Using the spin of an open shell in a 2-RDM bound: 5 electrons in 6 orbitals of the radical CN[S]

The radical CH₄NS (SMILES CN[S]). Bond lengths in Å: N–S 1.63. We keep 5 electrons in 6 localized ROHF/cc-pVDZ orbitals of the doublet, and freeze the other 28. Filled in the mean field: 1 = σ(N–S), 2 = π(N–S). Half filled: 3 = π*(N–S). Empty: 4 = σ*(N–S), 5 = outer π(N–S), 6 = outer hybrid(S). Outer orbitals lie beyond the valence shells.

H = Σ h_pq E_pq + ½ Σ (pq|rs)(E_pq E_rs − δ_qr E_ps), where E_pq = a_p†a_q + b_p†b_q, and a and b annihilate up and down electrons. Our bounds are for this finite model, defined by these rounded integrals, with h_pq = h_qp, (pq|rs) = (qp|rs) = (rs|pq) and all others zero. Repulsion integrals under 15 were replaced by their mean field. All energies are in millihartree.
h11 = −3031, h22 = −2341, h33 = −1785, h44 = −1893, h55 = −1208, h66 = −1088, h14 = −303, h23 = −192, h25 = 300, h26 = 197, h35 = 254, h36 = −254, h56 = 65
(11|11) = 730, (11|22) = 532, (11|33) = 401, (11|44) = 576, (11|55) = 485, (11|66) = 431, (22|22) = 522, (22|33) = 372, (22|44) = 452, (22|55) = 489, (22|66) = 356, (33|33) = 412, (33|44) = 404, (33|55) = 351, (33|66) = 385, (44|44) = 525, (44|55) = 426, (44|66) = 410, (55|55) = 487, (55|66) = 325, (66|66) = 404
(12|12) = 59, (14|14) = 137, (15|15) = 18, (16|16) = 40, (23|23) = 98, (24|24) = 23, (25|25) = 92, (26|26) = 38, (34|34) = 23, (35|35) = 51, (36|36) = 48, (45|45) = 21, (46|46) = 35
(11|14) = 106, (11|23) = 62, (11|25) = −93, (11|26) = −83, (11|35) = −75, (11|36) = 76, (11|56) = −23, (22|14) = 99, (22|23) = 98, (22|25) = −97, (22|26) = −27, (22|35) = −78, (22|36) = 63, (33|23) = −29, (33|25) = −45, (33|26) = −40, (33|36) = 38, (33|56) = −22, (44|14) = 51, (44|23) = 22, (44|25) = −84, (44|26) = −62, (44|35) = −42, (44|36) = 60, (44|56) = −25, (55|14) = 101, (55|23) = 96, (55|25) = −101, (55|35) = −76, (55|36) = 50, (66|14) = −34, (66|23) = −38, (66|25) = −20, (66|26) = −60, (66|36) = 49, (66|56) = −25
(12|16) = −37, (12|34) = 27, (12|45) = −29, (13|24) = 15, (14|23) = 87, (14|25) = −65, (14|26) = 17, (14|35) = −55, (15|24) = −16, (16|34) = −20, (16|45) = 17, (16|46) = −27, (23|25) = −53, (23|26) = 25, (23|35) = −54, (24|46) = −15, (25|35) = 47, (26|36) = −24

How cheaply can we narrow the window on the energy E of the lowest doublet, and how much comes from its spin alone? The variational 2-RDM (two-electron reduced density matrix) lower bound, or bootstrap, is a semidefinite program. Its unknowns are the one- and two-body moments (expectation values), and it minimizes ⟨H⟩ under conditions that the true state meets. The moments that it finds, the minimizer, need not be those of any state. They can be taken real, and averaged over spin rotations and the changes of orbitals' signs that leave H unchanged. For an open shell, averaging over rotations makes the program smaller but the bound weaker. We start with the sum rules ⟨N⟩ = 5, ⟨E_pq N⟩ = 5⟨E_pq⟩ and ⟨S²⟩ = ¾, and with ⟨O†O⟩ ≥ 0 for every O that removes two electrons (the P condition), adds two (Q) or moves one (G). Our plan from the start is to take the state with Sz = S in place of the average over rotations. In the first step we compare that with some cheap conditions, and then we set a target for the gap. At each later step we try further conditions, going on to larger ones, up to a limit, if none gains much. We shortlist them by their results, and from that list keep the cheapest that meets the target, or else the cheapest that gains at least two thirds as much as the best.

For orbital 1, say, α1 = a1†a1, β1 = b1†b1, α1′ = 1 − α1, n1 = E11, m1 = 2 − n1, q1 = n1 − 1, S1 is its spin, and z1, s1 and d1 project on zero, single and double occupation. A configuration lists the number of electrons in each orbital. The upper bound comes from a truncated configuration-interaction (CI) trial state, here CISD (up to two electrons moved from 221000), at −7859.12. Its main configurations, with their weights rounded down, are 221000 97.5%, 112100 0.64%, 021200 0.42%, 212000 0.28%, 211010 0.27%, 111110 0.22%. We build several such states with the help of full CI, which is affordable here, and pick one with a small error. Full CI also guides the search, by showing how much is left to gain. Numbers are computed in floating point unless they are called proved. Proved bounds are rounded outwards. Unproved energies and gains can be off by 1 in their last digit, as we round them so that they add up. Working uses the printed numbers, an expectation value given without working uses the unrounded moments, and a 0 may be a small number rounded.

Step 1. P, Q and G give −7865.57, which leaves a gap of 6.45. We show a few of the moments, rounded, in units of 10⁻⁴. We mostly pick ones that differ a lot from the trial state's, or that a test below depends on.
moment | meaning | trial state | minimizer
m2 | holes in π(N–S) | 230 | 297
m1m2 | holes in σ(N–S) times holes in π(N–S) | 89 | 184
m1n4 | holes in σ(N–S) times electrons in σ*(N–S) | 272 | 344
m1n6 | holes in σ(N–S) times electrons in outer hybrid(S) | 11 | 81
m2n6 | holes in π(N–S) times electrons in outer hybrid(S) | 27 | 92
E52 | an electron from π(N–S) to outer π(N–S) | −34 | −38
E52² | a pair from π(N–S) to outer π(N–S) | −815 | −1153
Against the trial state, the minimizer changes the terms of H that move no electrons by +9.1. Among the others, it saves most on moving a pair from π(N–S) to outer π(N–S) (−3.1), then an electron from π(N–S) to outer π(N–S) (−2.9), then two electrons from σ(N–S) and π(N–S) to π*(N–S) and σ*(N–S) (−2.1).

To find the numbered tests, we scan thousands of simple inequalities and equations at the minimizer, and pick a few that it breaks, favouring short ones with a large estimated gain. For contrast, we sometimes add one that it meets.

Erdahl's T2 condition is ⟨O†O + OO†⟩ ≥ 0 for any sum O of products of a creator followed by two annihilators. The three-body terms cancel.
(1) This tests the amplitude for moving an electron from π(N–S) to π*(N–S) with the T2 operators u = E24a1, v = E31a4 and w = E34a1, writing (u,v) for ⟨u†v + vu†⟩.
(u,u) = ⟨m1 − ½ m1m2 − ½ m1n4 + ½ m2n4 − 2 S2·S4⟩ = 220 − ½(184) − ½(344) + ½(186) − 2(35) = −21, which is already impossible
(v,v) = ⟨½ m1 + ½ n4 + ½ m1q3 − ½ m1n4 − ½ q3n4 − 2 S1·S3⟩ = ½(220) + ½(241) + ½(31) − ½(344) − ½(38) − 2(13) = 29
(w,w) = ⟨½ m1 + ½ n4 + ½ m1q3 − ½ m1n4 − ½ q3n4 − 2 S3·S4⟩ = ½(220) + ½(241) + ½(31) − ½(344) − ½(38) − 2(−2) = 59
(u,v) = ⟨−½ E31E12 − ½ E42E34⟩ = −½(55) − ½(0) = −27.5
(u,w) = ⟨½ E32m1 + E42E34⟩ = ½(50) + 0 = 25
(v,w) = ⟨−¼ m1 − ¼ n4 − ¼ m1q3 + ¼ m1n4 + ¼ q3n4 + S1·S3 − S1·S4 + S3·S4⟩ = −¼(220) − ¼(241) − ¼(31) + ¼(344) + ¼(38) + 13 − (−69) + (−2) = 52.5
For O = 2u + v − w, (O,O) = 4(−21) + 29 + 59 + 4(−27.5) − 4(25) − 2(52.5) = −311, which is impossible. The trial state gives 173. Mixing in 311/484 ≈ 64% of the trial state would repair it, so alone it can close at most that much of the gap.

(2) An odd number of electrons in σ(N–S), σ*(N–S) and outer hybrid(S) leaves a net spin. With Y = m1 − n4 − n6 + 1 and T = S1 + S4 + S6, Y + 2Tz is odd, so its square is at least 1, and averaging over rotations gives 3Y² + 4T² ≥ 3.
⟨Y²⟩ = ⟨1 + 3 m1 − n4 − n6 + 2 z1 + 2 d4 + 2 d6 − 2 m1n4 − 2 m1n6 + 2 n4n6⟩ = 10000 + 3(220) − 241 − 52 + 2(63) + 2(60) + 2(25) − 2(344) − 2(81) + 2(51) = 9915
⟨T²⟩ = ⟨¾ s1 + ¾ s4 + ¾ s6 + 2 S1·S4 + 2 S1·S6 + 2 S4·S6⟩ = ¾(95) + ¾(121) + ¾(2) + 2(−69) + 2(−4) + 2(1) = 19.5
⟨3Y² + 4T² − 3⟩ = 3(9915) + 4(19.5) − 30000 = −177, which is impossible. The trial state gives 64.

(3) This tests the amplitude for moving a pair from σ(N–S) to π(N–S) with the T2 operators u = a2†a1a4, v = b2†a1b4 and w = b1†b2a4.
(u,u) = ⟨α1α2′α4 + α1′α2α4′⟩ = ⟨½ m1 − ¼ m1m2 − ¼ m1n4 + ¼ m2n4 − ⅓ S1·S2 + ⅓ S1·S4 − ⅓ S2·S4⟩ = ½(220) − ¼(184) − ¼(344) + ¼(186) − ⅓(−32) + ⅓(−69) − ⅓(35) = 0.5
(v,v) = ⟨α1β2′β4 + α1′β2β4′⟩ = ⟨½ m1 − ¼ m1m2 − ¼ m1n4 + ¼ m2n4 + ⅓ S1·S2 − ⅓ S1·S4 − ⅓ S2·S4⟩ = ½(220) − ¼(184) − ¼(344) + ¼(186) + ⅓(−32) − ⅓(−69) − ⅓(35) ≈ 25.2
(w,w) = ⟨β1′β2α4 + β1β2′α4′⟩ = ⟨½ m2 − ¼ m1m2 + ¼ m1n4 − ¼ m2n4 − ⅓ S1·S2 + ⅓ S1·S4 − ⅓ S2·S4⟩ = ½(297) − ¼(184) + ¼(344) − ¼(186) − ⅓(−32) + ⅓(−69) − ⅓(35) = 118
(u,v) = ⟨a2†b4†b2a4⟩ = ⟨−⅔ S2·S4⟩ = −⅔(35) ≈ −23.3
(u,w) = ⟨a2†b2†b1a1⟩ = ⟨½ E21²⟩ = ½(54) = 27
(v,w) = 0
For O = 4u + 2v − w, (O,O) = 16(0.5) + 4(25.2) + 118 + 16(−23.3) − 8(27) − 4(0) = −362, which is impossible. The trial state gives 145. So alone it can close at most 362/507 ≈ 71% of the gap.

T2′ extends T2 by letting each of its two squares add its own single annihilators, on any of the same orbitals, to O. Braces limit O to some orbitals. Three sets in braces give the orbitals for each of O's three factors. Doublet or quartet limits O to that spin. We can ask that a few orbitals have a positive reduced density matrix, with only the electron numbers and spins that the other orbitals can complete. Its higher moments are new unknowns, shared with any other condition on those orbitals.
A condition's cost is its number of Lagrange multipliers: one for an equation or inequality, and r(r + 1)/2 for each spin block with r rows, which makes 2034 for P, Q and G. Its least eigenvalue is that of its matrix at the current minimizer, in the moments' units, with a row for each distinct product of operators. Its gain is the rise in the bound when we add it and solve again. A density matrix has a row for each allowed state. Higher moments are chosen to make the least eigenvalue as large as possible, even where kept conditions share them.
Instead of averaging over rotations, we can take the member |ψ⟩ of the multiplet with Sz = S. Its up and down moments are then separate unknowns, the sum rules say that N↑ − 3, N↓ − 2 and S₊ = Σ a_p†b_p annihilate it, and each block has one change in Sz instead of one spin.
To search for good orbitals for a type of condition, we estimate the gains of many choices, solve with up to three of the most promising, and list the best. Other candidates may just take the orbitals of a numbered test. In all we solve with 16 conditions, and list 11.
condition | cost | least eigenvalue | gain
(3) alone | 1 | – | 0.18
(1) alone | 1 | – | 0.22
T2 on {2,3}†{1}{4} | 13 | −27 | 0.32
(2) for every choice of orbitals | 20 | – | 0.22
quartet T2 on {2,3,5} | 45 | −16 | 0.44
T2 on {1,2}†{4}{1,2} | 46 | −20 | 0.24
density matrix of {1,4,6} | 104 | −1.0 | 0.44
density matrix of {2,3,5} | 104 | −1.7 | 0.89
T2′ on {2,3,6}†{1}{4} | 142 | −28 | 0.35
density matrices of {1,2,4}, {2,3,5} and {2,3,6} | 312 | −1.7 | 1.59
P, Q and G for Sz = S | 5772 | – | 3.52
Taking Sz = S gains most in this table, but we put a low cap on the others' cost. Adding all of T1 instead, as defined below, would gain 3.42 at a cost of 2695. As planned, we take Sz = S from now on, and the gap falls to 2.93. We set a target of 1.

Step 2. The unit is now 10⁻⁵.
moment | meaning | trial state | minimizer
m1n4 | holes in σ(N–S) times electrons in σ*(N–S) | 2716 | 3253
m1n6 | holes in σ(N–S) times electrons in outer hybrid(S) | 115 | 436
α2 − β2 | spin density of π(N–S) | 1148 | 1335
α3 − β3 | spin density of π*(N–S) | 98352 | 98044
E41² | a pair from σ(N–S) to σ*(N–S) | −12846 | −13720

T1 is like T2, but for products of three annihilators. The negative eigenvalues of the whole T1 matrix, over spin orbitals, add up to −3115 in those units, with most weight on products of the orbitals 146 (6%), 126 (6%), 125 (6%) and 144 (5%). Those of T2 add up to −16019, led by 2†14 (3%), 1†14 (3%), 4†26 (2%) and 4†16 (2%).

(4) X = α4 + β4 − β1′ takes integer values, so X(X − 1) ≥ 0.
⟨½X(X − 1)⟩ = ⟨β1′ − β1′α4 − β1′β4 + α4β4⟩ = 1007 − 658 − 933 + 543 = −41, which is impossible. The trial state gives 60. So alone it can close at most 41/101 ≈ 41% of the gap.

(5) In a doublet, the spins of π(N–S) and π*(N–S) are correlated equally along every axis, since S2·S3 − 3 S2z S3z has spin 2, which can't couple ½ to ½.
⟨S2·S3 − 3 S2z S3z⟩ = ⟨½ α2′α3 − ½ β2′α3 − ½ α2′β3 − a2†b3†b2a3 + ½ β2′β3⟩ = ½(543) − ½(1628) − ½(212) − 137 + ½(1402) = −84.5, which is impossible.

(6) The spin of outer hybrid(S) can't pair fully with σ(N–S) and π(N–S) at once. They have spin j ≤ 1, and its product with a spin ½ is at least −(j + 1)/2. So S6·(S1 + S2) ≥ −s6.
⟨s6 + S1·S6 + S2·S6⟩ = 63 + (−41) + (−10) = 12, so it holds. The trial state gives 43.

Spin-resolved P, Q and G count only the part of O|ψ⟩ whose spin equals its Sz = M ≥ 0. With O′ = [S₊, O] and O″ = [S₊, O′], its squared norm is ⟨O†O⟩ − ⟨O′†O′⟩/(2M + 2) + ⟨O″†O″⟩/(2(2M + 2)(2M + 3)). The quadrupole sum rules say that all two-body operators of spin 2 have zero expectation in a doublet.
We solve with 22 conditions, and list 12. From a long list like this one we also drop some at random, but never the best of all.
condition | cost | least eigenvalue | gain
(4) alone | 1 | – | 0.02
T1 on {1,2,4} | 92 | −85 | 0.08
quadrupole sum rules | 120 | – | 0.29
density matrix of {1,4,6} | 218 | – | 0.18
T2 on {2,3,5}†{1,4}{1,4} | 252 | −103 | 0.10
T2 on {2,3,5,6}†{1,4}{1,4} | 440 | −126 | 0.15
T2 on {3,6}†{1,4}{2,6} | 672 | −59 | 0.11
spin-resolved Q | 786 | −32 | 0.04
spin-resolved P | 786 | −35 | 0.04
density matrices of {1,2,4}, {1,4,6}, {2,3,5} and {2,5,6} | 872 | – | 0.45
T2 on {2,3,4,5}†{1,4}{1,2,4} | 2136 | −138 | 0.22
spin-resolved G | 3294 | −62 | 0.35
We keep the density matrices of {1,2,4}, {1,4,6}, {2,3,5} and {2,5,6}, and the gap falls to 2.48.

Step 3.
moment | meaning | trial state | minimizer
m1n6 | holes in σ(N–S) times electrons in outer hybrid(S) | 115 | 388
m2n5 | holes in π(N–S) times electrons in outer π(N–S) | 1504 | 1729
α2 − β2 | spin density of π(N–S) | 1148 | 1250
α3 − β3 | spin density of π*(N–S) | 98352 | 98112
E41² | a pair from σ(N–S) to σ*(N–S) | −12846 | −13762

The negative eigenvalues of T1 add up to −2226, led by 126 (8%), 125 (7%), 146 (5%) and 346 (5%). Those of T2 add up to −11566, led by 4†16 (3%), 4†14 (3%), 1†14 (3%) and 1†34 (2%).

(7) In a doublet, the spins of π*(N–S) and outer π(N–S) are correlated equally along every axis, since 3 S3z S5z − S3·S5 has spin 2, which can't couple ½ to ½.
⟨3 S3z S5z − S3·S5⟩ = ⟨½ α3α5 − ½ β3α5 − ½ α3β5 + a3†b5†b3a5 + ½ β3β5⟩ = ½(455) − ½(344) − ½(356) + 111 + ½(1) = −11, which is impossible.

(8) This tests the amplitude for moving two electrons from σ(N–S) and σ*(N–S) to π(N–S) and outer π(N–S) with the T1 operators u = a2a3a5 and v = a1a3a4.
(u,u) = ⟨α2α3α5 + α2′α3′α5′⟩ = ⟨α2′ − α2′α3 − α2′α5 + α3α5⟩ = 645 − 588 − 498 + 455 = 14
(v,v) = ⟨α1α3α4 + α1′α3′α4′⟩ = ⟨α1′ − α1′α3 − α1′α4 + α3α4⟩ = 1135 − 989 − 1103 + 1039 = 82
(u,v) = ⟨a2†a5†a4a1⟩ = 62
For O = 2u − v, (O,O) = 4(14) + 82 − 4(62) = −110, which is impossible. The trial state gives 17.1.

We solve with 12 conditions, and list 9.
condition | cost | least eigenvalue | gain
(8) alone | 1 | – | 0.03
quadrupole sum rules | 120 | – | 0.14
T1 on {3}{1,2}{4,5} | 176 | −22 | 0.03
density matrix of {2,3,6} | 218 | – | 0.07
spin-resolved P | 786 | −27 | 0.03
spin-resolved Q | 786 | −5.6 | 0.01
T2 on {2,3,6} | 1422 | −18 | 0.01
T1 on {1,4}{2,3,6}{2,3,5,6} | 1962 | −106 | 0.75
spin-resolved G | 3294 | −41 | 0.21
We keep T1 on {1,4}{2,3,6}{2,3,5,6}, and the gap falls to 1.73.

Step 4.
moment | meaning | trial state | minimizer
n4 | electrons in σ*(N–S) | 1954 | 2180
m2n5 | holes in π(N–S) times electrons in outer π(N–S) | 1504 | 1669
α2 − β2 | spin density of π(N–S) | 1148 | 1251
α3 − β3 | spin density of π*(N–S) | 98352 | 98125
E41² | a pair from σ(N–S) to σ*(N–S) | −12846 | −13814
Against the trial state, the minimizer changes the terms of H that move no electrons by +3.88. Among the others, it saves most on moving a pair from σ(N–S) to σ*(N–S) (−1.33), then an electron from π(N–S) to outer π(N–S) (−0.86), then two electrons from σ(N–S) and π(N–S) to π*(N–S) and σ*(N–S) (−0.62).

The negative eigenvalues of T1 add up to −711, led by 235 (9%), 114 (9%), 146 (8%) and 236 (7%). Those of T2 add up to −4557, led by 2†14 (4%), 6†16 (3%), 4†14 (3%) and 4†16 (3%).

(9) This tests the amplitude for moving two electrons from σ(N–S) and σ*(N–S) to π(N–S) and outer π(N–S) with the T1 operators u = a2a3a5, v = a1a3a4 and w = a2a3a6.
(u,u) = ⟨α2α3α5 + α2′α3′α5′⟩ = ⟨α2′ − α2′α3 − α2′α5 + α3α5⟩ = 629 − 592 − 483 + 459 = 13
(v,v) = ⟨α1α3α4 + α1′α3′α4′⟩ = ⟨α1′ − α1′α3 − α1′α4 + α3α4⟩ = 1140 − 1050 − 1115 + 1098 = 73
(w,w) = ⟨α2α3α6 + α2′α3′α6′⟩ = ⟨α2′ − α2′α3 − α2′α6 + α3α6⟩ = 629 − 592 − 100 + 86 = 23
(u,v) = ⟨a2†a5†a4a1⟩ = 52
(u,w) = ⟨−a6†a5α2′ + a6†a5α3⟩ = −(−79) + (−91) = −12
(v,w) = ⟨a2†a6†a4a1⟩ = −5
For O = 5u − 3v + w, (O,O) = 25(13) + 9(73) + 23 − 30(52) + 10(−12) − 6(−5) = −645, which is impossible. The trial state gives 175.

We solve with 18 conditions, and list 12.
condition | cost | least eigenvalue | gain
(9) with any coefficients | 6 | −18 | 0.01
quadrupole sum rules | 120 | – | 0.08
density matrix of {2,3,6} | 218 | – | 0.02
spin-resolved Q | 786 | −9.5 | 0.00
spin-resolved P | 786 | −11 | 0.01
T1 on {1,2}{4,5}{1,2,3,4,5,6} | 2136 | −37 | 0.06
T1 on {1,2,3,5,6} | 2660 | −26 | 0.06
spin-resolved G | 3294 | −18 | 0.07
T2 on {2,4,5,6}†{4,6}{1,2,4} | 4580 | −15 | 0.03
all of T1 | 8610 | −62 | 0.38
T2′ on {2,3,5,6} | 9912 | −37 | 0.11
T2 on {1,3,4,5,6}†{4,6}{1,2,4,5} | 13470 | −30 | 0.07
We keep all of T1, and the gap falls to 1.35.

Step 5. The unit is now 10⁻⁴.
moment | meaning | trial state | minimizer
m1 | holes in σ(N–S) | 191 | 209
n4 | electrons in σ*(N–S) | 195 | 217
α3 − β3 | spin density of π*(N–S) | 9835 | 9818
α4 − β4 | spin density of σ*(N–S) | 22 | 29
E41² | a pair from σ(N–S) to σ*(N–S) | −1285 | −1353

The negative eigenvalues of T2 add up to −165, led by 6†16 (4%), 6†46 (4%), 6†36 (3%) and 4†16 (3%).

We solve with 11 conditions, and list 10.
condition | cost | least eigenvalue | gain
quadrupole sum rules | 120 | – | 0.05
density matrix of {1,3,6} | 218 | – | 0.03
spin-resolved P | 786 | −0.46 | 0.01
spin-resolved Q | 786 | −0.05 | 0.00
density matrices of {1,2,3}, {1,2,5}, {1,3,6} and {2,3,6} | 872 | – | 0.05
spin-resolved G | 3294 | −1.1 | 0.05
T2′ on {2,3,5,6} | 9912 | −1.9 | 0.04
T2 on {1,2,3,4,6}†{1,3,6}{1,3,4,6} | 12060 | −1.6 | 0.03
T2′ on {1,2,4,5,6}†{1,2,3,4}{1,2,4,6} | 34056 | −2.6 | 0.19
all of T2 | 102132 | −4.8 | 0.69
We keep all of T2, and the gap falls to 0.66.

That meets the target. All three spin-resolved conditions and the quadrupole sum rules, in place of our additions, would leave 2.35. Leaving out each addition in turn would lose 0.00, 0.00, 0.00 and 0.69. So all of T1, the costliest that the target can spare, could now be dropped, which would save 8610 and leave a gap of 0.66. For comparison, P, Q and G for Sz = S would leave 1.41 with all of T1 at a cost of 8610, or 0.66 with all of T2′ at a cost of 109632.

For the conditions that we kept, the Lagrange multipliers write H as a constant plus terms with nonnegative expectation values (a sum-of-squares certificate, too long to print). Rounding them and the trial state, checking in exact arithmetic and rounding the result outwards proves −7859.79 ≤ E ≤ −7859.11.
Evaluating the certificate in the trial state shows where the remaining gap is, rounded so as to add up: 0.66 in all of T2. The other conditions have under 0.01 each. Full CI gives −7859.76, so 0.64 of the gap is the trial state's own error.